Choosing N-representability conditions beyond P, Q and G: one C=C bond and one C–H σ bond of the molecule C=COOF

The molecule C₂H₃FO₂ (SMILES C=COOF, with its heavy atoms numbered from the left). Bond lengths in Å: C1–C2 1.32; C1–H6 1.08. We keep 6 electrons in 6 delocalized RHF/6-31G* orbitals, named by their main parts, and freeze the other 34. Filled in the mean field: 1 = σ(C1–C2) + σ(C1–H6), 2 = σ(C1–C2) − σ(C1–H6), 3 = π(C1–C2). Empty: 4 = π*(C1–C2), 5 = σ*(C1–H6), 6 = σ*(C1–C2).

H = Σ h_pq E_pq + ½ Σ (pq|rs)(E_pq E_rs − δ_qr E_ps), where E_pq = a_p†a_q + b_p†b_q, and a and b annihilate up and down electrons. Our bounds are for this finite model, defined by these rounded integrals, with h_pq = h_qp, (pq|rs) = (qp|rs) = (rs|pq) and all others zero. Repulsion integrals under 15 were replaced by their mean field. All energies are in millihartree.
h11 = −3520, h22 = −2937, h33 = −2609, h44 = −2327, h55 = −2058, h66 = −2142, h12 = −119, h15 = −193, h16 = −114, h25 = 302, h26 = −64, h34 = −166, h56 = −76
(11|11) = 693, (11|22) = 500, (11|33) = 510, (11|44) = 501, (11|55) = 475, (11|66) = 639, (22|22) = 609, (22|33) = 398, (22|44) = 410, (22|55) = 597, (22|66) = 477, (33|33) = 465, (33|44) = 467, (33|55) = 378, (33|66) = 504, (44|44) = 496, (44|55) = 391, (44|66) = 520, (55|55) = 640, (55|66) = 448, (66|66) = 661
(12|12) = 102, (13|13) = 72, (14|14) = 29, (15|15) = 48, (16|16) = 106, (23|23) = 17, (24|24) = 19, (25|25) = 130, (26|26) = 54, (34|34) = 135, (35|35) = 15, (36|36) = 27, (45|45) = 21, (46|46) = 37, (56|56) = 33
(11|12) = 81, (11|15) = 45, (11|16) = 16, (11|25) = −87, (11|56) = 45, (22|12) = −67, (22|15) = 27, (22|16) = 49, (22|26) = 30, (22|34) = 83, (22|56) = −29, (33|12) = 53, (33|15) = 28, (33|25) = −73, (33|56) = 25, (44|12) = 44, (44|15) = 29, (44|25) = −80, (44|56) = 23, (55|12) = −88, (55|15) = 33, (55|16) = 71, (55|25) = 27, (55|26) = 25, (55|34) = 98, (55|56) = −30, (66|12) = 91, (66|15) = 31, (66|25) = −105, (66|56) = 28
(12|15) = −17, (12|16) = −33, (12|25) = −39, (12|34) = −49, (12|56) = 25, (13|24) = −22, (13|45) = 26, (13|46) = 44, (14|35) = 16, (14|36) = 24, (15|16) = 35, (15|25) = −50, (15|26) = 16, (15|34) = 37, (16|26) = 52, (16|34) = 87, (16|56) = −17, (24|45) = −16, (25|26) = −29, (25|34) = −19, (26|34) = 56, (26|56) = −27, (34|56) = −27, (35|45) = 16

How cheaply can we bound the energy E of the lowest singlet to within 0.7? The variational 2-RDM (two-electron reduced density matrix) lower bound, or bootstrap, is a semidefinite program. Its unknowns are the one- and two-body moments (expectation values), and it minimizes ⟨H⟩ under conditions that the true state meets. The moments that it finds, the minimizer, need not be those of any state. They can be taken real, and averaged over spin rotations and the changes of orbitals' signs that leave H unchanged. We start with the sum rules ⟨N⟩ = 6, ⟨E_pq N⟩ = 6⟨E_pq⟩ and ⟨S²⟩ = 0, and with ⟨O†O⟩ ≥ 0 for every O that removes two electrons (the P condition), adds two (Q) or moves one (G). At each step we try further conditions, going on to larger ones, up to a limit, if none gains much. We shortlist them by their results, and from that list keep the cheapest that meets the target, or else the cheapest that gains at least nine tenths as much as the best.

For orbital 1, say, α1 = a1†a1, β1 = b1†b1, α1′ = 1 − α1, n1 = E11, m1 = 2 − n1, S1 is its spin, and z1, s1 and d1 project on zero, single and double occupation. A configuration lists the number of electrons in each orbital. The upper bound comes from a truncated configuration-interaction (CI) trial state, here multireference CISD (up to two electrons moved from 222000 or 220200), at −11179.50. Its main configurations, with their weights rounded down, are 222000 95.3%, 220200 2.6%, 202020 0.51%, 121101 0.46%, 211101 0.24%, 112020 0.12%. We build several such states with the help of full CI, which is affordable here, and pick one with a small error. Full CI also guides the search, by showing how much is left to gain. Numbers are computed in floating point unless they are called proved. Proved bounds are rounded outwards. Unproved energies and gains can be off by 1 in their last digit, as we round them so that they add up. Working uses the printed numbers, an expectation value given without working uses the unrounded moments, and a 0 may be a small number rounded.

Step 1. P, Q and G give −11184.72, which leaves a gap of 5.22. We show a few of the moments, rounded, in units of 10⁻⁵. We mostly pick ones that differ a lot from the trial state's, or that a test below depends on.
moment | meaning | trial state | minimizer
d5 | σ*(C1–H6) doubly occupied | 701 | 817
z2 | orbital 2 empty | 625 | 808
n5n6 | electrons in σ*(C1–H6) times electrons in σ*(C1–C2) | 87 | 1038
S1·S5 | spin correlation of orbital 1 and σ*(C1–H6) | −35 | 123
S2·S3 | spin correlation of orbital 2 and π(C1–C2) | −19 | 225
E41E63 | electrons from orbital 1 to π*(C1–C2) and from π(C1–C2) to σ*(C1–C2) | 143 | −778
E42E63 | electrons from orbital 2 to π*(C1–C2) and from π(C1–C2) to σ*(C1–C2) | 4312 | 10050
Against the trial state, the minimizer changes the terms of H that move no electrons by +6.6. Among the others, it saves most on moving two electrons from orbital 2 and π(C1–C2) to π*(C1–C2) and σ*(C1–C2) (−2.0), then two electrons from orbital 1 and π(C1–C2) to π*(C1–C2) and σ*(C1–C2) (−1.4), then two electrons from orbitals 1 and 2 to σ*(C1–C2) (−1.4).
With K = n4 + n5 + n6 electrons excited, ⟨K(K − 1)⟩/⟨K⟩ would be 1 for double excitations alone. It is 1.04 in the trial state and 1.52 in the minimizer, whose excitations come in larger bunches.

Erdahl's T1 condition is ⟨O†O + OO†⟩ ≥ 0 for any sum O of products of three annihilators. The three-body terms cancel. T2 is like T1, but for products of a creator followed by two annihilators. The negative eigenvalues of the whole T1 matrix, over spin orbitals, add up to −10853 in those units, with most weight on products of the orbitals 245 (9%), 136 (7%), 235 (7%) and 256 (6%). Those of T2 add up to −51461, led by 3†25 (3%), 4†25 (3%), 4†34 (3%) and 4†16 (2%).

To find the numbered tests, we scan thousands of simple inequalities at the minimizer, and pick a few that it breaks, favouring short ones with a large estimated gain. For contrast, we sometimes add one that it meets.

(1) The spin of π(C1–C2) can couple to orbital 2 only while that holds one electron, and S2·S3 is −¾ in a singlet and ¼ in a triplet. So S2·S3 ≤ ¼ s2.
⟨¼ s2 − S2·S3⟩ = ¼(220) − 225 = −170, which is impossible. The trial state gives 141.

(2) W = S4·S5 − S1·S5 vanishes unless σ*(C1–H6) has an unpaired electron. If only orbital 4 has one too, W ≥ −¾, and if only 1 has, W ≥ −¼. If both have, W is 0 in the quartet and ±½√3 in the doublets. So, rounding down, W ≥ −⅞ s5.
⟨⅞ s5 + S4·S5 − S1·S5⟩ = ⅞(162) + (−147) − 123 ≈ −128, which is impossible. The trial state gives 155.

(3) Let T = S2 + S4 + S5, the spin of orbital 2, π*(C1–C2) and σ*(C1–H6), and X = s4 − s2 − s5. If just 4 is singly occupied, X = 1 and a spin is left over, so T² ≥ ¾. Otherwise X ≤ 0. So T² ≥ ¾X.
⟨T² − ¾X⟩ = ⟨(3/2) s2 + (3/2) s5 + 2 S2·S4 + 2 S2·S5 + 2 S4·S5⟩ = (3/2)(220) + (3/2)(162) + 2(−94) + 2(−5) + 2(−147) = 81, so it holds. The trial state gives 912.

Braces limit O to some orbitals. Three sets in braces give the orbitals for each of O's three factors. Doublet or quartet limits O to that spin. We can ask that a few orbitals have a positive reduced density matrix, with only the electron numbers and spins that the other orbitals can complete. Its higher moments are new unknowns, shared with any other condition on those orbitals.
A condition's cost is its number of Lagrange multipliers: one for an equation or inequality, and r(r + 1)/2 for each spin block with r rows, which makes 2034 for P, Q and G. Its least eigenvalue is that of its matrix at the current minimizer, in the moments' units, with a row for each distinct product of operators. Its gain is the rise in the bound when we add it and solve again. A density matrix has a row for each allowed state. Higher moments are chosen to make the least eigenvalue as large as possible, even where kept conditions share them.
To search for good orbitals for a type of condition, we estimate the gains of many choices, solve with up to three of the most promising, and list the best. Other candidates may just take the orbitals of a numbered test. In all we solve with 16 conditions, and list 8.
condition | cost | least eigenvalue | gain
density matrix of {2,3} | 15 | −85 | 0.07
(1) for every choice of orbitals | 30 | – | 0.09
quartet T2 on {1,2,6} | 45 | −146 | 0.27
density matrix of {1,2,6} | 105 | −15 | 0.49
(2) for every choice of orbitals | 120 | – | 0.10
T2 on {1,2}†{1,2}{5,6} | 172 | −235 | 0.65
density matrices of {1,2,6} and {2,3,4} | 210 | −22 | 0.72
T1 on {1,2,5,6} | 220 | −230 | 1.28
We keep T1 on {1,2,5,6}, and the gap falls to 3.94.

Step 2. The unit is now 10⁻⁴.
moment | meaning | trial state | minimizer
d5 | σ*(C1–H6) doubly occupied | 70 | 81
z3 | π(C1–C2) empty | 276 | 298
m3n5 | holes in π(C1–C2) times electrons in σ*(C1–H6) | 27 | 163
n4n5 | electrons in π*(C1–C2) times electrons in σ*(C1–H6) | 25 | 152
E41E53 | electrons from orbital 1 to π*(C1–C2) and from π(C1–C2) to σ*(C1–H6) | −169 | −432
⟨K(K − 1)⟩/⟨K⟩ is 1.48, against 1.04 in the trial state.

The negative eigenvalues of T1 add up to −750, led by 245 (10%), 235 (10%), 136 (9%) and 146 (8%). Those of T2 add up to −3442, led by 4†34 (4%), 3†34 (4%), 3†25 (3%) and 4†25 (3%).

(4) This tests the amplitude for moving an electron from σ*(C1–H6) to σ*(C1–C2) with the T2 operators u = b5†a5a6, v = b4†a4a5 and w = b5†a2a5, writing (u,v) for ⟨u†v + vu†⟩.
(u,u) = ⟨α5β5′α6 + α5′β5α6′⟩ = ⟨β5 − α5β5 + α5α6 − β5α6⟩ = 88 − 81 + 13 − 16 = 4
(v,v) = ⟨α4β4′α5 + α4′β4α5′⟩ = ⟨β4 − α4β4 + α4α5 − β4α5⟩ = 335 − 299 + 34 − 42 = 28
(w,w) = ⟨α2α5β5′ + α2′α5′β5⟩ = ⟨α5 − α2′α5 + α2′β5 − α5β5⟩ = 88 − 69 + 68 − 81 = 6
(u,v) = ⟨a6†b4†b5a4⟩ = 20
(u,w) = ⟨−a6†a2α5 + a6†a2β5⟩ = −(−1) + (−1) = 0
(v,w) = ⟨−a4†b5†b4a2⟩ = −8
For O = 2u − v − w, (O,O) = 4(4) + 28 + 6 − 4(20) − 4(0) + 2(−8) = −46, which is impossible. The trial state gives 42. Mixing in 46/88 ≈ 52% of the trial state would repair it, so alone it can close at most that much of the gap.

(5) The spin of π(C1–C2) can't pair fully with orbital 1 and π*(C1–C2) at once. They have spin j ≤ 1, and its product with a spin ½ is at least −(j + 1)/2. So S3·(S1 + S4) ≥ −s3.
⟨s3 + S1·S3 + S3·S4⟩ = 68 + (−38) + (−41) = −11, which is impossible. The trial state gives 7.8. So alone it can close at most 11/18.8 ≈ 59% of the gap.

We solve with 29 conditions, and list 12. From a long list like this one we also drop some at random, but never the best of all.
condition | cost | least eigenvalue | gain
(4) alone | 1 | – | 0.06
(5) alone | 1 | – | 0.03
density matrix of {1,4} | 15 | −2.5 | 0.02
T1 on {1,3,4} | 37 | −0.44 | 0.00
quartet T2 on {1,2,6} | 45 | −5.0 | 0.11
T2 on {4,5}†{5}{2,4,6} | 99 | −8.1 | 0.06
density matrix of {1,3,4} | 105 | −0.75 | 0.11
density matrices of {1,2,3} and {2,3,4} | 210 | −1.6 | 0.15
T1 on {1,2,4,5} | 220 | −7.3 | 0.16
quartet T2 on {1,2,5,6} | 300 | −7.0 | 0.42
T1 on {1,2,3}{4,5,6}{4,5,6} | 423 | −21 | 1.45
quartet T2 on {1,4,5}†{2,4,5,6}{3,4,5,6} | 465 | −12 | 0.34
We keep T1 on {1,2,3}{4,5,6}{4,5,6}, and the gap falls to 2.49.

Step 3.
moment | meaning | trial state | minimizer
z2 | orbital 2 empty | 62 | 76
m2m3 | holes in orbital 2 times holes in π(C1–C2) | 39 | 124
m3n5 | holes in π(C1–C2) times electrons in σ*(C1–H6) | 27 | 133
n4n5 | electrons in π*(C1–C2) times electrons in σ*(C1–H6) | 25 | 131
E43² | a pair from π(C1–C2) to π*(C1–C2) | −3247 | −3324
⟨K(K − 1)⟩/⟨K⟩ is 1.37, against 1.04 in the trial state.

The negative eigenvalues of T1 add up to −408, led by 235 (11%), 256 (7%), 134 (7%) and 234 (6%). Those of T2 add up to −1808, led by 3†34 (4%), 4†34 (3%), 5†34 (3%) and 4†25 (3%).

(6) This tests the amplitude for moving an electron from orbital 1 to orbital 2 with the T2 operators u = b2†a1a2, v = b2†a3a4, w = b6†a2a6 and x = b4†a2a4.
(u,u) = ⟨α1α2β2′ + α1′α2′β2⟩ = ⟨β2′ + α1′α2′ − α1′β2′ − α2′β2′⟩ = 10
(v,v) = ⟨β2′α3α4 + β2α3′α4′⟩ = ⟨α3′ − β2′α3′ + β2′α4 − α3′α4⟩ = 14
(w,w) = ⟨α2α6β6′ + α2′α6′β6⟩ = ⟨α6 − α2′α6 + α2′β6 − α6β6⟩ = 29
(x,x) = ⟨α2α4β4′ + α2′α4′β4⟩ = ⟨α4 − α2′α4 + α2′β4 − α4β4⟩ = 40
(u,v) = ⟨a3†a4†a2a1⟩ = 8
(u,w) = ⟨a6†b2†b6a1⟩ = 16
(u,x) = ⟨a4†b2†b4a1⟩ = −3
(v,w) = 0
(v,x) = ⟨−a3†b4†b2a2⟩ = −13
(w,x) = ⟨−a4†b6†b4a6⟩ = −16
For O = 3u − 2v − 2w − x, (O,O) = 9(10) + 4(14) + 4(29) + 40 − 12(8) − 12(16) − 6(−3) + 8(0) + 4(−13) + 4(−16) = −84, which is impossible. The trial state gives 88.

T2′ extends T2 by letting each of its two squares add its own single annihilators, on any of the same orbitals, to O.
We solve with 24 conditions, and list 10.
condition | cost | least eigenvalue | gain
(6) with any coefficients | 10 | −4.9 | 0.07
density matrix of {1,3,4} | 105 | −0.29 | 0.04
T2 on {3,4}†{1,2,5}{1,2,5} | 192 | −10 | 0.10
T1 on {2,3,4,6} | 220 | −5.0 | 0.04
quartet T2 on {1,2,5,6} | 300 | −4.2 | 0.11
quartet T2 on {1,2,3,4} | 300 | −8.9 | 0.14
T1 on {2,3}{1,3,4}{4,5,6} | 587 | −15 | 0.32
T1 on {1,2,3,4,5} | 875 | −17 | 0.36
T1 on {1,2,3}{4,5,6}{1,2,3,4} | 1023 | −17 | 0.68
T2′ on {1,2,3,4}†{1,3}{2,3,4} | 1588 | −13 | 0.13
We keep T1 on {1,2,3}{4,5,6}{1,2,3,4}, and the gap falls to 1.81.

Step 4.
moment | meaning | trial state | minimizer
m2n4 | holes in orbital 2 times electrons in π*(C1–C2) | 43 | 98
m3n5 | holes in π(C1–C2) times electrons in σ*(C1–H6) | 27 | 76
n4n5 | electrons in π*(C1–C2) times electrons in σ*(C1–H6) | 25 | 81
E43² | a pair from π(C1–C2) to π*(C1–C2) | −3247 | −3308
E61E43 | electrons from orbital 1 to σ*(C1–C2) and from π(C1–C2) to π*(C1–C2) | −1181 | −1225
Against the trial state, the minimizer changes the terms of H that move no electrons by +3.43. Among the others, it saves most on moving two electrons from orbital 1 and π(C1–C2) to π*(C1–C2) and σ*(C1–C2) (−0.82), then a pair from π(C1–C2) to π*(C1–C2) (−0.81), then two electrons from orbital 2 and π(C1–C2) to π*(C1–C2) and σ*(C1–C2) (−0.66).
⟨K(K − 1)⟩/⟨K⟩ is 1.22, against 1.04 in the trial state.

The negative eigenvalues of T1 add up to −89, led by 146 (11%), 235 (8%), 245 (7%) and 156 (6%). Those of T2 add up to −488, led by 4†34 (7%), 3†34 (4%), 3†14 (3%) and 4†36 (3%).

We solve with 19 conditions, and list 9.
condition | cost | least eigenvalue | gain
density matrix of {1,2,5} | 105 | −0.15 | 0.02
quartet T2 on {1,2,5,6} | 300 | −1.7 | 0.04
density matrices of {1,2,3}, {1,2,5} and {2,5,6} | 315 | −0.15 | 0.03
density matrix of {1,2,5,6} | 860 | −0.28 | 0.38
T1 on {1,2,3,4,5} | 875 | −2.3 | 0.02
quartet T2 on {1,2,3,4,6} | 1275 | −3.9 | 0.11
T1 on {3,4,5,6}{3,4,5,6}{1,2,4,5,6} | 1514 | −4.1 | 0.15
all of T1 | 2695 | −4.9 | 0.50
T2 on {2,4,5,6}†{1,2,3}{4,5,6} | 3294 | −2.5 | 0.04
The last addition has cut the gain of T1 on {1,2,3,4,5} from 0.36 to 0.02. We keep all of T1, and the gap falls to 1.31.

Step 5.
moment | meaning | trial state | minimizer
m2n4 | holes in orbital 2 times electrons in π*(C1–C2) | 43 | 65
m3n5 | holes in π(C1–C2) times electrons in σ*(C1–H6) | 27 | 50
n4n5 | electrons in π*(C1–C2) times electrons in σ*(C1–H6) | 25 | 49
E52² | a pair from orbital 2 to σ*(C1–H6) | −1449 | −1498
E61E43 | electrons from orbital 1 to σ*(C1–C2) and from π(C1–C2) to π*(C1–C2) | −1181 | −1236

The negative eigenvalues of T2 add up to −157, led by 4†34 (12%), 3†34 (9%), 5†25 (4%) and 4†36 (4%).

We solve with 12 conditions, and list 7.
condition | cost | least eigenvalue | gain
quartet T2 on {1,2,3,4} | 300 | 0.87 | 0.00
density matrix of {1,2,5,6} | 860 | −0.10 | 0.17
T2′ on {1,2,5,6} | 2928 | −1.4 | 0.02
quartet T2 | 4095 | −1.9 | 0.13
T2 on {1,2,3,6}†{2,3,4,6}{1,3,4,5,6} | 9346 | −6.0 | 0.19
T2′ on {1,2,3,4,6} | 10455 | −4.8 | 0.10
all of T2′ | 30201 | −15 | 0.81
We keep all of T2′, and the gap falls to 0.50.

These five additions cost 34562, and meet the target. Leaving out each addition in turn would lose 0.00, 0.00, 0.00, 0.00 and 0.81. So all of T1, the costliest that the target can spare, could now be dropped, which would save 2695 and leave a gap of 0.50. For comparison, P, Q and G would leave 1.31 with all of T1 at a cost of 2695.

For the conditions that we kept, the Lagrange multipliers write H as a constant plus terms with nonnegative expectation values (a sum-of-squares certificate, too long to print). Rounding them and the trial state, checking in exact arithmetic and rounding the result outwards proves −11180.00 ≤ E ≤ −11179.49.
Evaluating the certificate in the trial state shows where the remaining gap is, rounded so as to add up: 0.01 in P, 0.01 in Q, 0.06 in G and 0.42 in all of T2′. The other conditions have under 0.01 each. Full CI gives −11179.91, so 0.41 of the gap is the trial state's own error.